Weighted clusters for the spin-1/2 Heisenberg model on a planar tiling (4³; 4⁴; 4⁵), J = (−1, 1, 0.4)

Spins 1/2 sit on an infinite planar tiling with the polygons (4³; 4⁴; 4⁵) around its vertices. Its 2D cell has five sites (A1, A2, B, C1, C2), and B(1,0) is B shifted by (1,0) cells. Each cell's ten bonds form three symmetry classes:
class 1, J₁ = −1: A1–B, A1–B(1,0), A2–B(0,1), A2–B(1,1) (making one-dimensional strands)
class 2, J₂ = 1: A1–C2, A1–C2(−1,0), A2–C1, A2–C1(1,0) (making chains)
class 3, J₃ = 0.4: A1–C1, A2–C2 (making dimers)
H = Σ J Sᵢ·Sⱼ counts each bond once, with ħ = 1. Bound the ground-state energy per site, e.

Bounds are rounded outwards (lower ones down, upper ones up). Unless stated otherwise, gaps and percentages come from the printed numbers.

Let c₁, c₂, c₃ be the means of ⟨S·S⟩ over each class. Then e = −0.8 c₁ + 0.8 c₂ + 0.16 c₃. Adding angular momenta shows −c₁ ≥ −1/4 on a bond, 2c₂ ≥ −1 on a two-arm star (A1, C2, C2(−1,0)) and 2c₂ + c₃ ≥ −5/4 on a three-arm star (A1, C1, C2, C2(−1,0)). Multiplying by 0.8, 0.24 and 0.16 and summing gives e ≥ −0.6400.

Any state bounds e from above. These repeat a unit along the given cell vectors, perhaps with commuting or disjoint gates on top, so that interval arithmetic can evaluate them on the infinite lattice.
optimized unit | repeated by | e ≤
five unentangled spins | (1,0) (0,1) | −0.44 + 10⁻⁶
five spins with 10 commuting gates exp(−iθSᶻSᶻ), one a bond, in local axes | (1,0) (0,1) | −0.5169
one 15-site cluster | (2,−1) (1,1) | −0.5136
one 15-site cluster joined by three 4-site gates | (2,−1) (1,1) | −0.5286

For Anderson's cluster bound, spread one cell's total couplings, −4 for c₁, 4 for c₂ and 0.8 for c₃, over the matching terms in a cluster, to make an operator W. Averaged over its symmetry copies, ⟨W⟩ = 5e in the ground state, so e ≥ λ/5 for its lowest eigenvalue λ. The weights can be tuned, and other terms added with weights that cancel over equivalent places, since neither changes that average. These are six of 49 clusters tried with tuned weights, each the best trade-off of bound and simplicity in its size range, except V, picked as a weaker contrast:
I, C1 with its three neighbours and two further sites: C1, A1, A2, A2(−1,0), B(1,1), B(−1,1)
II, C1 with its three neighbours and four further sites: C1, A1, A2, A2(−1,0), C1(1,0), C1(−1,0), B(1,1), B(−1,1)
III, A1 with its five neighbours and five further sites: A1, C1, A2, A2(−1,0), B(0,1), C2, C2(−1,0), B, B(1,0), A1(1,0), A1(−1,0)
IV, A1 with its five neighbours and seven further sites: A1, C1, A2, A2(−1,0), B(0,1), C2, C2(−1,0), B, B(1,0), A1(1,0), A1(−1,0), C1(1,0), C1(−1,0)
V, B with its four neighbours and eight further sites: B, A1, A1(−1,0), A2(0,−1), A2(−1,−1), C1(0,−1), C2(−1,0), A1(0,−1), A2(−1,0), C1, C1(−1,0), C2(0,−1), C2(−1,−1)
VI, a class-1 square with its ten neighbours and two further sites: A1, B, A2(0,−1), B(1,0), C1, C2(0,−1), A1(1,0), A1(−1,0), A2(1,−1), A2(−1,−1), B(−1,0), B(2,0), C2, C1(0,−1), C2(−1,0), C1(1,−1)

The table has certified lower bounds on e, with the number of free weights in brackets. The gap is from a row's best bound to the best trial state's energy, relative to that energy's magnitude, 0.5286.
cluster | sites | bonds by class | equal weights | tuned weights | added pair terms | added four-site terms | gap | seconds
I | 6 | 2+2+1 | −0.5894 | none free | none free | none free | 12% | <0.1
II | 8 | 2+4+1 | −0.6079 | −0.5765 (1) | none free | none free | 9.1% | 0.1
III | 11 | 6+6+3 | −0.5742 | −0.5540 (5) | −0.5477 (12) | −0.5476 (108) | 3.6% | 8
IV | 13 | 6+8+5 | −0.5730 | −0.5522 (7) | −0.5469 (20) | not run | 3.5% | 2
V | 13 | 4+8+6 | −0.6056 | −0.5881 (2) | none free | not run | 11% | 0.3
VI | 16 | 12+8+2 | −0.5907 | −0.5630 (3) | −0.5554 (8) | not run | 5.1% | 16
On IV, tuned weights close 47% of the gap from −0.5730 and added pair terms 12%. The 11 sites of III beat the 13 of V by 0.0405.

Number the sites of IV from 1 to 13. Each row's terms share its weight evenly.
for | terms | equal weight | mean in a ground state of that W | tuned weight
c₁ | 1–8, 1–9 | −4/3 | 0.235 | −3.8
c₁ | 3–5, 4–5 | −4/3 | 0.227 | −0.7
c₁ | 8–11, 9–10 | −4/3 | 0.229 | 0.5
c₂ | 1–6, 1–7 | 1 | −0.359 | 2.5
c₂ | 2–3, 2–4 | 1 | −0.392 | 0.5
c₂ | 3–12, 4–13 | 1 | −0.518 | 0.2
c₂ | 6–10, 7–11 | 1 | −0.509 | 0.8
c₃ | 1–2 | 0.16 | −0.207 | 0.3
c₃ | 3–6, 4–7 | 0.32 | −0.174 | 0.5
c₃ | 10–12, 11–13 | 0.32 | −0.239 | 0
Equal weights let c₂ be −0.518 on 3–12 but −0.359 on the equivalent 1–6. Tuning gives these two terms the weights 0.10 and 1.3, and both means become −0.406 in a mixture of the tuned W's lowest states. For total Sᶻ = 1/2, 3/2, 5/2, 7/2, 9/2, W's lowest levels are −2.7613, −2.7613, −2.7167, −2.6502, −2.2174, and no other sector goes below the least of them. With these rounded weights, interval Cholesky factorization proves W ≥ −2.7614, so e ≥ −0.5523. The table's −0.5522 comes from a separate certificate, with the weights tuned to seven decimals.

That optimum still tells apart operators that the lattice makes equivalent. Added terms equalize the sets (a), (b) and (c) in turn, each the best of up to four tried, using five of the 13 further free weights.
set | added terms | mean just before its turn | weight
(a) | S·S on 2–8, 2–9 | −0.269 | −0.25
(a) | S·S on 5–6, 5–7 | −0.181 | 0.286
(a) | S·S on 8–13, 9–12 | −0.290 | −0.036
(b) | S·S on 1–3, 1–4 | 0.197 | −0.273
(b) | S·S on 3–10, 4–11 | 0.221 | 0.273
(c) | S·S on 1–12, 1–13 | −0.210 | −0.075
(c) | S·S on 2–10, 2–11 | −0.218 | −0.031
(c) | S·S on 3–7, 4–6 | −0.185 | 0.106
The ten earlier weights are now −4.396, −0.079, 0.475, 2.847, 0.08, 0.086, 0.987, 0.318, 0.462, 0.02. With this rounding, W ≥ −2.7381, so e ≥ −0.5477, a gain of 0.0046. With unrounded weights, the three steps bring 69.3%, 24.3% and 6.4% of the gain. The table's −0.5469 comes from a separate certificate, with all 20 free weights tuned to seven decimals.

The best lower bound is the table's entry for IV with added pair terms, whose certificate isn't printed. So −0.5469 ≤ e ≤ −0.5286, which is 0.0886 to 0.1069 below the unentangled state's −0.44. Quantum Monte Carlo on 900 sites at temperature 1/40 gives an uncertified −0.5329 ± 0.0001, 77% of the way from the lower bound to the upper.
uncertified mean | optimum of cluster IV | best trial state | difference × coefficient in e
c₁ | 0.2318 | 0.2188 | 0.0104
c₂ | −0.4037 | −0.3936 | 0.0081
c₃ | −0.2406 | −0.2421 | −0.0002
The last column adds up to 0.0183, which is cluster IV's gap.

Retuning cluster IV, without added terms, at other values of J₂ gives these bounds, beside its uncertified means:
J₂ | e ≥ | c₁ | c₂ | c₃
0.25 | −0.3233 | 0.24 | −0.33 | −0.40
0.5 | −0.3945 | 0.24 | −0.38 | −0.32
0.75 | −0.4719 | 0.24 | −0.40 | −0.27
1.25 | −0.6343 | 0.23 | −0.41 | −0.22
1.5 | −0.7178 | 0.22 | −0.42 | −0.21
2 | −0.8880 | 0.21 | −0.43 | −0.19
Used as a trial state at another J₂, the original ground state has energy e + (0.8 c₂)(J₂ − 1), which can't be below that row's bound. Since e ≤ −0.5286, J₂ = 2 gives c₂ ≥ (−0.8880 + 0.5286)/0.8 ≥ −0.450 and J₂ = 0.25 gives c₂ ≤ (−0.3233 + 0.5286)/(−0.6) ≤ −0.342.